Delsarte–Yudin bounds for 39 particles on the sphere S¹² with the Coulomb repulsion 1/r

N = 39 classical particles lie on the unit sphere in ℝ¹³, and r is the chord between two. The energy E sums 1/r over all 741 pairs, and E₀ is its minimum.

Bounds are rounded outwards (lower ones down, upper ones up). Gaps come from the printed bounds.

With t = x·y = 1 − r²/2, a pair has f(t) = 1/(2 − 2t)^(1/2). The zonal polynomials of S¹² are P₁ = t, P₂ = (13t² − 1)/12, P₃ = (5t³ − t)/4, P₄ = (85t⁴ − 30t² + 1)/56, … By the addition theorem, each structure factor S_k = 1 + (2/39) Σ_pairs P_k(t) is a sum of squares. For h = Σ c_k P_k,
E = 760.5 c₀ − 19.5 h(1) + Σ_pairs (f − h) + 19.5 Σ_(k≥1) c_k S_k,
so E₀ ≥ 760.5 c₀ − 19.5 h(1) if h ≤ f and c₁, c₂, … ≥ 0.

Where should h touch f? The uniform moments are ⟨t^j⟩ = 0, 1/13, 0, 1/65, … If S₁ to S_m vanished, a particle's 38 partners would have Σ t^j = 39⟨t^j⟩ − 1 = −1, 2, −1, −2/5, … up to j = m. Rule m, the Gauss or Radau quadrature for these sums, puts w partners at each root t of a polynomial. As f's derivatives are nonnegative, its Hermite interpolant there is an h ≤ f. Each has c_k ≥ 0, and proves E₀ ≥ 19.5 Σ w f. The last column is the rule's own 1 + Σ w P_(m+1)(t), which no real configuration can make negative. All entries are calculated from the unrounded t and w.
m | polynomial | t (w) | f(t) | lower bound | S_(m+1)
1 | 38t + 1 | −1/38 (38) | 0.6980 | 517.20 | −2.1
2 | (t + 1)(37t − 1) | −1 (1.97), 1/37 (36.03) | 0.5000, 0.7169 | 522.84 | −1.2
3 | 25t² + 12t − 1 | −0.552 (6), 0.072 (32) | 0.5675, 0.7342 | 524.519 | 1.5
At m = 4, the rule has a root outside (−1, 1). Rule 3 has S₅ = 1.3, S₆ = 0.78, S₇ = 0.94, S₈ = 1.1, S₉ = 1.0, and nothing negative up to k = 16, so by duality those degrees add nothing.

For an explicit h of degree 3, round the nodes to −0.6, −0.6, 0.1, 0.1 (doubled where h is tangent). Calculated unrounded and shown to 6 decimals, f's divided differences are
order 0: 0.559017, 0.559017, 0.745356, 0.745356
order 1: 0.174693, 0.266199, 0.414087
order 2: 0.130723, 0.211269
order 3: 0.115066
h = 0.559017 + 0.174693(t + 0.6) + 0.130723(t + 0.6)² + 0.115066(t + 0.6)²(t − 0.1)
= 0.70675 + 0.359176t + 0.257295t² + 0.115066t³
= 0.726542 + 0.382189 P₁ + 0.237503 P₂ + 0.092053 P₃.
Here f − h = (t + 0.6)²(t − 0.1)² f⁽⁴⁾(ξ)/24 ≥ 0, h(1) = 1.438287 and E₀ ≥ 524.48.

The best of 1000 numerical descents has, numerically, 6 kinds of site (16 + 8 + 6 + 4 + 3 + 2), with t from −0.805 to 0.313. Its verified energy gives 524.519 ≤ E₀ ≤ 524.969. Random positions average 542.12, so the correlation energy (the amount that the upper bound saves) is 17.15. Relative to the correlation energy, the gap is 45% at degree 1, 12% at 2 and 2.6% at 3.

Of the remaining gap of 0.450, Σ (f − h) supplies 76.5% (all shares are uncertified, and from unrounded values). Here the trial's pairs are assigned to the relaxed optimum's nearest shell in t:
r | partners, relaxed | partners, trial | share of gap
1.362 | 32.0 | 33.85 | 66.6%
1.762 | 6.00 | 4.15 | 9.9%
The S_k supply 23.5%. Forbidding P_k at degree 3 adds the last column to the relative gap. A 0 means zero within the solvers' tolerance.
k | c_k | relaxed S_k | trial S_k | share of gap | loss
1 | 0.380 | 0 | 9.5×10⁻⁹ | under 0.1% | 558%
2 | 0.234 | 0 | 0.010 | 10.6% | 43%
3 | 0.0923 | 0 | 0.032 | 12.9% | 9.7%

No slack term can exceed the gap, so a ground state has every r ≥ 0.58 (by interval bounds on the last f − h; the trial's least is 1.172) and S₁ ≤ 0.450/(19.5c₁) ≤ 0.061, or |Σx| ≤ 1.6.